Density-matrix bounds for peroxynitrous acid (HOONO) as the O1–O2 bond stretches, (8e, 8o)

The model geometry is planar Cs, with these bond lengths in Å: O1–O2 1.42; N–O2 1.36; N–O3 1.17; O1–H 0.97. Angles: N–O2–O1 112°, O3–N–O2 116°, H–O1–O2 98°. Dihedrals: O3–N–O2–O1 0°, N–O2–O1–H 180°. From there O1–O2 is set to r = 1.2, 1.42, 1.7, 2.1, 2.4, 2.8 and 3.6 Å, the pieces moving rigidly. At each point H is the Coulomb Hamiltonian of 8 electrons in the 8 natural orbitals of a ¹A′ CASSCF/def2-SVP solution, with 12 inner orbitals (10 a′, 2 a″) kept full. This finite model is defined by its integrals in double precision, and its lower bounds say nothing about the continuum.

Orbitals at 1.42 Å (Cs labels; main atomic weights):
1 (a′): σ(O1–H); O1 2p 62%, H 1s 27%
2 (a′): σ(N–O2); O2 2p 52%, N 2p 34%
3 (a′): σ(O1–O2); O2 2p 48%, O1 2p 48%
4 (a″): π(N–O3); O3 2p 60%, N 2p 38%
5 (a″): π*(N–O3); N 2p 54%, O3 2p 39%
6 (a′): σ*(O1–O2); O1 2p 44%, O2 2p 38%
7 (a′): σ*(N–O2); N 2p 40%, O2 2p 31%
8 (a′): σ*(O1–H); H 1s 60%, O1 2p 21%, non-valence 10%

E(r) is H's lowest singlet eigenvalue, in millihartree (mEh) from −279.159 hartree. The correlation energy will mean its depth below the restricted Hartree–Fock solution of H that is reached from Φ, the closed-shell determinant of these orbitals with most weight in that state. How do the lower bounds hold up along this path, and do MP2 or coupled cluster fall below them?

Energy bounds are rounded outwards (lower ones down, upper ones up), and MP2, CCSD and CCSD(T) energies towards E. The bounds' gaps, and the percentages that follow, come from the printed numbers.

⟨H⟩ is linear in the one- and two-electron density matrices (the moments), so its minimum under conditions that every state obeys is a lower bound, here certified in interval arithmetic. The minimizing moments are called the optimum. With annihilators a, occupations n = a†a and their total N, ⟨B†B⟩ ≥ 0 for any linear combination B of monomials aa (D), a†a† (Q) or a†a (G). For aaa (T1) or a†aa (T2), the three-electron terms cancel in ⟨B†B + BB†⟩ ≥ 0. The moments are spin-invariant, and obey the sum rules ⟨X(N − 8)⟩ = ⟨XS_z⟩ = 0 for X = 1 or a†a.

Full CI gives the trial state Ψ (¹A′), which is numerically exact, so the gaps below are the lower bounds' own slack.
r | natural occupations | weight of Φ | correlation energy | E ≤
1.2 Å | 1.98 1.98 1.97 1.91 0.09 0.03 0.02 0.02 | 0.92 | 131 | −96.895
1.42 Å | 1.98 1.97 1.94 1.91 0.09 0.06 0.03 0.02 | 0.90 | 151 | −151.740
1.7 Å | 1.98 1.97 1.90 1.83 0.17 0.10 0.03 0.02 | 0.85 | 185 | −140.981
2.1 Å | 1.98 1.97 1.90 1.55 0.45 0.10 0.03 0.02 | 0.71 | 251 | −115.530
2.4 Å | 1.98 1.97 1.90 1.34 0.66 0.10 0.03 0.02 | 0.62 | 301 | −106.399
2.8 Å | 1.98 1.97 1.90 1.17 0.83 0.10 0.03 0.02 | 0.54 | 353 | −101.687
3.6 Å | 1.98 1.97 1.90 1.03 0.97 0.10 0.03 0.02 | 0.48 | 409 | −99.416

Lower bounds, with each gap as a share of the correlation energy:
r | DQ | DQG | DQG+T1 | DQG+T1+T2
1.2 Å | −1048 (726%) | −104.03 (5.4%) | −98.667 (1.4%) | −97.094 (0.15%)
1.42 Å | −1477 (878%) | −159.44 (5.1%) | −153.97 (1.5%) | −152.095 (0.24%)
1.7 Å | −1711 (849%) | −149.70 (4.7%) | −143.93 (1.6%) | −141.402 (0.23%)
2.1 Å | −1880 (703%) | −123.89 (3.3%) | −118.22 (1.1%) | −115.808 (0.11%)
2.4 Å | −1974 (620%) | −113.75 (2.4%) | −108.089 (0.56%) | −106.569 (0.056%)
2.8 Å | −2077 (560%) | −107.71 (1.7%) | −102.684 (0.28%) | −101.783 (0.027%)
3.6 Å | −2234 (522%) | −104.38 (1.2%) | −99.963 (0.13%) | −99.470 (0.013%)
mean seconds | 0.1 | 0.2 | 0.5 | 4.2

Next is the DQG optimum, uncertified. An eigenvalue is the least value of a condition's mean square over B with coefficients of norm 1 (– if above −10⁻⁵).
r | DQG gap | largest difference from Ψ's occupations | T1 eigenvalue | T2 eigenvalue | gap closed by T1
1.2 Å | 7.135 | 0.0033 | −0.0053 | −0.010 | 75%
1.42 Å | 7.70 | 0.0041 | −0.0060 | −0.013 | 71%
1.7 Å | 8.719 | 0.0062 | −0.0069 | −0.015 | 66%
2.1 Å | 8.36 | 0.0078 | −0.0081 | −0.014 | 68%
2.4 Å | 7.351 | 0.018 | −0.0088 | −0.014 | 77%
2.8 Å | 6.023 | 0.026 | −0.0093 | −0.015 | 83%
3.6 Å | 4.964 | 0.015 | −0.013 | −0.019 | 89%

At 1.42 Å, Ψ has the leading weights |22220000⟩ 0.900, |22202000⟩ 0.044, |22020200⟩ 0.023 (digits are occupations of that point's natural orbitals, in order). The DQG optimum violates T2, for example on orbitals 2 [σ(N–O2)], 3 [σ(O1–O2)], 4 [π(N–O3)] and 7 [σ*(N–O2)]. Take B₁ = a†₄↓a₇↑a₃↑ and B₂ = a†₄↓a₇↑a₂↑ (braces are anticommutators).
rounded mean of | Ψ | DQG
{B₁†, B₁} = n₃↑(1−n₄↓)n₇↑ + (1−n₃↑)n₄↓(1−n₇↑) = n₄↓ − n₃↑n₄↓ + n₃↑n₇↑ − n₄↓n₇↑ | 0.0270 | 0.0283
{B₂†, B₂} = n₂↑(1−n₄↓)n₇↑ + (1−n₂↑)n₄↓(1−n₇↑) | 0.0018 | −0.0003
{B₁†, B₂} = [(1−n₄↓)n₇↑ − n₄↓(1−n₇↑)]a†₃↑a₂↑ = −(n₄↓ − n₇↑)a†₃↑a₂↑ | −0.0025 | −0.0069
The last column's −0.0003 for B₂ is already impossible, and the cross term makes it worse. For B = B₁ + 3B₂, ⟨B†B + BB†⟩ = 0.0283 − 9×0.0003 − 6×0.0069 = −0.0158, against 0.0282 in Ψ. Alone, this 2×2 block gives E ≥ −159.40, closing 0.5% of the gap.

That optimum also violates T1, for example on orbitals 2 [σ(N–O2)], 3 [σ(O1–O2)], 5 [π*(N–O3)] and 7 [σ*(N–O2)]. Take B₁ = a₇↑a₅↓a₃↑ and B₂ = a₇↑a₅↓a₂↑.
rounded mean of | Ψ | DQG
{B₁†, B₁} = n₃↑n₅↓n₇↑ + (1−n₃↑)(1−n₅↓)(1−n₇↑) = 1 − n₃↑ − n₅↓ − n₇↑ + n₃↑n₅↓ + n₃↑n₇↑ + n₅↓n₇↑ | 0.0271 | 0.0267
{B₂†, B₂} = n₂↑n₅↓n₇↑ + (1−n₂↑)(1−n₅↓)(1−n₇↑) | 0.0019 | 0.0001
{B₁†, B₂} = [n₅↓n₇↑ − (1−n₅↓)(1−n₇↑)]a†₃↑a₂↑ = −(1 − n₅↓ − n₇↑)a†₃↑a₂↑ | −0.0025 | −0.0072
In the last column the cross term's size exceeds the Cauchy–Schwarz limit √(0.0267×0.0001) = 0.0016. For B = B₁ + 3B₂, ⟨B†B + BB†⟩ = 0.0267 + 9×0.0001 − 6×0.0072 = −0.0156, against 0.0292 in Ψ. Alone, this 2×2 block gives E ≥ −159.41, closing 0.4% of the gap.

At 1.7 Å, where the DQG gap is largest in mEh, Ψ has the leading weights |22220000⟩ 0.849, |22202000⟩ 0.073, |22020200⟩ 0.042. The DQG optimum violates T2, for example on orbitals 2 [σ(N–O2)], 4 [σ(O1–O2)], 5 [σ*(O1–O2)] and 7 [σ*(N–O2)]. Take B₁ = a†₅↓a₇↓a₇↑ and B₂ = a†₄↑a₇↑a₂↑.
rounded mean of | Ψ | DQG
{B₁†, B₁} = (1−n₅↓)n₇↑n₇↓ + n₅↓(1−n₇↑)(1−n₇↓) = n₅↓ − n₅↓n₇↑ − n₅↓n₇↓ + n₇↑n₇↓ | 0.0919 | 0.0903
{B₂†, B₂} = n₂↑(1−n₄↑)n₇↑ + (1−n₂↑)n₄↑(1−n₇↑) | 0.0017 | −0.0007
{B₁†, B₂} = −[n₇↑ + (1−n₇↑)]a†₄↑a†₇↓a₅↓a₂↑ = −a†₄↑a†₇↓a₅↓a₂↑ | −0.0065 | −0.0134
The last column's −0.0007 for B₂ is already impossible, and the cross term makes it worse. For B = B₁ + 4B₂, ⟨B†B + BB†⟩ = 0.0903 − 16×0.0007 − 8×0.0134 = −0.0281, against 0.0671 in Ψ. Alone, this 2×2 block gives E ≥ −149.58, closing 1.4% of the gap.

That optimum also violates T1, for example on orbitals 3 [π(N–O3)], 4 [σ(O1–O2)] and 6 [π*(N–O3)]. For B = a₆↑a₄↑a₃↑, {B†, B} = n₃↑n₄↑n₆↑ + (1−n₃↑)(1−n₄↑)(1−n₆↑) = 1 − n₃↑ − n₄↑ − n₆↑ + n₃↑n₄↑ + n₃↑n₆↑ + n₄↑n₆↑ has the mean 0.0001 in Ψ, but −0.0018 in that optimum. Alone, this inequality gives E ≥ −149.64, closing 0.7% of the gap.

At 3.6 Å, Ψ has the leading weights |22220000⟩ 0.477, |22202000⟩ 0.447, |22020200⟩ 0.024. The DQG optimum violates T1, for example on orbitals 3 [π(N–O3)], 4 [σ(O1–O2)], 5 [σ*(O1–O2)] and 6 [π*(N–O3)]. Take B₁ = a₆↑a₅↑a₃↓ and B₂ = a₆↑a₄↓a₃↑.
rounded mean of | Ψ | DQG
{B₁†, B₁} = n₃↓n₅↑n₆↑ + (1−n₃↓)(1−n₅↑)(1−n₆↑) = 1 − n₃↓ − n₅↑ − n₆↑ + n₃↓n₅↑ + n₃↓n₆↑ + n₅↑n₆↑ | 0.000 | 0.001
{B₂†, B₂} = n₃↑n₄↓n₆↑ + (1−n₃↑)(1−n₄↓)(1−n₆↑) | 0.000 | −0.001
{B₁†, B₂} = [n₆↑ + (1−n₆↑)]a†₃↓a†₅↑a₄↓a₃↑ = a†₃↓a†₅↑a₄↓a₃↑ | 0.000 | 0.007
The last column's −0.001 for B₂ is already impossible, and the cross term makes it worse. For B = B₁ − B₂, ⟨B†B + BB†⟩ = 0.001 − 0.001 − 2×0.007 = −0.014, against 0.000 in Ψ. Alone, this 2×2 block gives E ≥ −104.36, closing 0.4% of the gap.

MP2, CCSD (iterated from the CISD amplitudes) and CCSD(T) are floating-point values for the same H, on the restricted Hartree–Fock solution that Φ relaxes to. A value below a lower bound is marked with the first rung that shows it. Unmarked values lie above E.
r | HOMO–LUMO gap (hartree) | MP2 | CCSD | CCSD(T)
1.2 Å | 0.80 | −56.7 | −96.62 | −96.782
1.42 Å | 0.80 | −106.0 | −151.14 | −151.44
1.7 Å | 0.69 | −83.0 | −139.70 | −140.35
2.1 Å | 0.43 | −33.3 | −113.74 | −115.14
2.4 Å | 0.32 | −15.0 | −104.92 | −106.91 < DQG+T1+T2
2.8 Å | 0.24 | −22.4 | −100.83 | −103.56 < DQG+T1
3.6 Å | 0.16 | −105.5 < DQG | −99.224 | −103.0 < DQG+T1
CCSD(T) is below this H's exact energy at 2.4 Å, 2.8 Å and 3.6 Å, at 3.6 Å by at least −99.470 − (−103.0) = 3.53 mEh (0.86% of the correlation energy). MP2 is below this H's exact energy at 3.6 Å, by at least −99.470 − (−105.5) = 6.03 mEh (1.5% of the correlation energy).

One point's lower bound and another's upper bound enclose E(3.6 Å) − E(1.42 Å), which the trial energies put at 52.324.
conditions | at least | at most | width over that
DQG | −104.38 − (−151.740) = 47.36 | −99.416 − (−159.44) = 60.024 | 24%
DQG+T1 | −99.963 − (−151.740) = 51.777 | −99.416 − (−153.97) = 54.554 | 5.3%
DQG+T1+T2 | −99.470 − (−151.740) = 52.27 | −99.416 − (−152.095) = 52.679 | 0.78%
DQG proves that 1.42 Å is the lowest of these points in this orbital space, whereas DQ cannot rule out 1.2 Å, 1.7 Å, 2.1 Å, 2.4 Å, 2.8 Å or 3.6 Å.